An image state outside a dielectric in a pressing field

The image charge is 0.5, and its plane lies β = 0.5 behind the wall, so v = 0.125/(z + 0.5). In atomic units H = −½ d²/dz² + V on the continuum z > 0, with a hard wall at 0 and V = −v + 0.0005z. Enclose E, the third level.

Bounds are rounded outwards (lower ones down, upper ones up), and coefficients so as to lower each tangent and raise the parabola. Gaps and percentages come from the printed numbers.

Near 0, v ≈ 0.25 − 0.5z, and far out v ≈ 0.125/z − 0.0625/z². Since V ≥ −0.125/z, the Coulomb level with two nodes, n = 3, gives E ≥ −0.125²/(2·3²) = −1/1152. V is convex in 1/z, so it lies above its tangent at z = 23, 0.02288 − 0.3843/z. Hence E ≥ 0.02288 − 0.3843²/(2·3²) ≥ 0.01467. V is concave in z², so it lies below the parabola 0.00428 + 0.000007958z² that touches at z = 37. Its frequency is ω = √0.000015916, so E ≤ 0.00428 + 5.5ω ≤ 0.02623.

Some values, each from the unrounded v:
z | z·v | V | tangent | parabola
1 | 0.0833 | −0.0828 | −0.361 | 0.00429
3 | 0.107 | −0.0342 | −0.105 | 0.00435
8 | 0.118 | −0.0107 | −0.0252 | 0.00479
20 | 0.122 | 0.00390 | 0.00367 | 0.00746
30 | 0.123 | 0.0109 | 0.0101 | 0.0114
50 | 0.124 | 0.0225 | 0.0152 | 0.0242
80 | 0.124 | 0.0384 | 0.0181 | 0.0552
200 | 0.125 | 0.0994 | 0.0210 | 0.323

Temple's E ≥ ⟨H⟩ − variance/(ρ − ⟨H⟩) needs a floor ρ under all but three levels. The tangent at z = 29, with n = 4, gives 0.02892 − 0.5413²/(2·4²) ≥ 0.01976, which is below E. Counting nodes in a staircase below V gives ρ = 0.02869.

Lehmann's and Ritz's bounds from z (1 + αz)exp(−αz), with a geometric sequence of α chosen afresh in each row. The moments (uncertified) are Ritz's, and the variance is that of the mixture with the highest Temple bound. Gaps are relative to the last ⟨v⟩.
functions | first α | ratio | ⟨z⟩ | ⟨v⟩ | variance | lower | upper | gap/⟨v⟩ | seconds, given the α
3 | 0.11 | 1.2 | 41.3 | 0.00520 | 1.8e-5 | 0.0199 | 0.0233 | 0.56 | 0.03
4 | 0.09 | 1.2 | 34.4 | 0.00677 | 1.3e-5 | 0.0204 | 0.0224 | 0.33 | 0.02
5 | 0.1 | 1.2 | 34.6 | 0.00597 | 7.8e-6 | 0.02100 | 0.02199 | 0.16 | 0.03
7 | 0.09 | 1.2 | 33.6 | 0.00602 | 1.1e-6 | 0.021724 | 0.021808 | 0.014 | 0.04
10 | 0.1 | 1.2 | 33.4 | 0.00603 | 2.1e-7 | 0.021778 | 0.021794 | 0.0027 | 0.05
14 | 0.09 | 1.2 | 33.4 | 0.00603 | 6.9e-9 | 0.02179053 | 0.02179107 | 9.0e-5 | 0.07
19 | 0.05 | 1.2 | 33.4 | 0.00603 | 6.4e-10 | 0.021790934 | 0.021791013 | 1.3e-5 | 0.09

So 0.021790934 ≤ E ≤ 0.021791013. Half of the variance comes from z < 52 with three functions, and from z < 49 with 19. Relative to ⟨v⟩, the earlier lower bounds fall short of the best upper one by 376% (Coulomb) and 118% (tangent).

Some low levels:
level | tangent | parabola | lower | upper
1 | −0.00301 | 0.00383 | −0.0007759 | −0.0007758
2 | 0.00823 | 0.017345 | 0.0129724 | 0.0129728
3 | 0.01467 | 0.02623 | 0.0217909 | 0.0217911
4 | 0.01976 | 0.03361 | 0.0290136 | 0.0290194